Squares of differential operators for a quartic dispersion

(a) On the line, with p = −i d/dx, let H = p⁴ + 2px²p + 2x². Enclose E₀, the infimum of ⟨H⟩.
(b) As in (a), with H = p⁴ + 2px²p + 3x².
(c) As in (a), with H = p⁴ + 2px²p + 6x².

Bounds are rounded outwards (lower ones down, upper ones up). Gaps and percentages come from the rounded numbers as printed.

(a) H is real, so take ψ real. Products are reduced by parts: ∫fψψ′ = −½∫f′ψ², ∫fψ′ψ″ = −½∫f′ψ′² and ∫fψψ″ = ∫(½f″ψ² − fψ′²).

The squares
  ‖ψ″ + (1/2)ψ‖² = ⟨p⁴ − p² + 1/4⟩
  2‖xψ′‖² = ⟨2px²p⟩
  ‖ψ′ + (7/5)xψ‖² = ⟨p² + (49/25)x² − 7/5⟩
  (1/25)‖xψ‖² = ⟨(1/25)x²⟩
add up to ⟨H − 23/20⟩, so E₀ ≥ 23/20 = 1.15.

Mixing xψ′ into the squares does better:
  ‖ψ″ + (7/5)xψ′ + ψ‖² = ⟨p⁴ + (49/25)px²p − (17/5)p² − 2/5⟩
  (1/25)‖xψ′‖² = ⟨(1/25)px²p⟩
  (17/5)‖ψ′ + (13/17)xψ‖² = ⟨(17/5)p² + (169/85)x² − 13/5⟩
  (1/85)‖xψ‖² = ⟨(1/85)x²⟩
These add up to ⟨H − 3⟩, so E₀ ≥ 3.

The state e^(−x²/2) has ⟨p⁴⟩ = 3/4, ⟨px²p⟩ = 3/4 and ⟨x²⟩ = 1/2, so E₀ ≤ 3/4 + 3/2 + 1 = 13/4 = 3.25.

So 3.000 ≤ E₀ ≤ 3.250, a gap of 12% of the height above the least value of H's Weyl symbol (2.16). Numerically (uncertified) E₀ ≈ 3.1648. On the same scale the lower bounds 1.150 and 3.000 miss it by 93% and 7.6%, and the upper by 3.9%.

(b) The squares
  ‖ψ″ + (2/3)ψ‖² = ⟨p⁴ − (4/3)p² + 4/9⟩
  2‖xψ′‖² = ⟨2px²p⟩
  (4/3)‖ψ′ + (3/2)xψ‖² = ⟨(4/3)p² + 3x² − 2⟩
add up to ⟨H − 14/9⟩, so E₀ ≥ 14/9 > 1.555.

Mixing xψ′ into the squares does better:
  ‖ψ″ + (11/8)xψ′ + (19/16)ψ‖² = ⟨p⁴ + (121/64)px²p − (15/4)p² − 57/256⟩
  (7/64)‖xψ′ + (1/2)ψ‖² = ⟨(7/64)px²p − 7/256⟩
  (15/4)‖ψ′ + (53/60)xψ‖² = ⟨(15/4)p² + (2809/960)x² − 53/16⟩
  (71/960)‖xψ‖² = ⟨(71/960)x²⟩
These add up to ⟨H − 57/16⟩, so E₀ ≥ 57/16 > 3.562.

The state e^(−x²/2) has ⟨p⁴⟩ = 3/4, ⟨px²p⟩ = 3/4 and ⟨x²⟩ = 1/2, so E₀ ≤ 3/4 + 3/2 + 3/2 = 15/4 = 3.75.

So 3.562 ≤ E₀ ≤ 3.750, a gap of 6.9% of the height above the least value of H's Weyl symbol (2.72). Numerically (uncertified) E₀ ≈ 3.7214. On the same scale the lower bounds 1.555 and 3.562 miss it by 80% and 5.9%, and the upper by 1.1%.

(c) The squares
  ‖ψ″ + (3/4)ψ‖² = ⟨p⁴ − (3/2)p² + 9/16⟩
  2‖xψ′‖² = ⟨2px²p⟩
  (3/2)‖ψ′ + 2xψ‖² = ⟨(3/2)p² + 6x² − 3⟩
add up to ⟨H − 39/16⟩, so E₀ ≥ 39/16 > 2.437.

Mixing xψ′ into the squares does better:
  ‖ψ″ + (7/5)xψ′ + (7/5)ψ‖² = ⟨p⁴ + (49/25)px²p − (21/5)p²⟩
  (1/25)‖xψ′ + ψ‖² = ⟨(1/25)px²p⟩
  (21/5)‖ψ′ + (25/21)xψ‖² = ⟨(21/5)p² + (125/21)x² − 5⟩
  (1/21)‖xψ‖² = ⟨(1/21)x²⟩
These add up to ⟨H − 5⟩, so E₀ ≥ 5.

The state e^(−2x²/3) has ⟨p⁴⟩ = 4/3, ⟨px²p⟩ = 3/4 and ⟨x²⟩ = 3/8, so E₀ ≤ 4/3 + 3/2 + 9/4 = 61/12 < 5.084.

So 5.000 ≤ E₀ ≤ 5.084, a gap of 2.1% of the height above the least value of H's Weyl symbol (4.07). Numerically (uncertified) E₀ ≈ 5.0682. On the same scale the lower bounds 2.437 and 5.000 miss it by 65% and 1.7%, and the upper by 0.39%.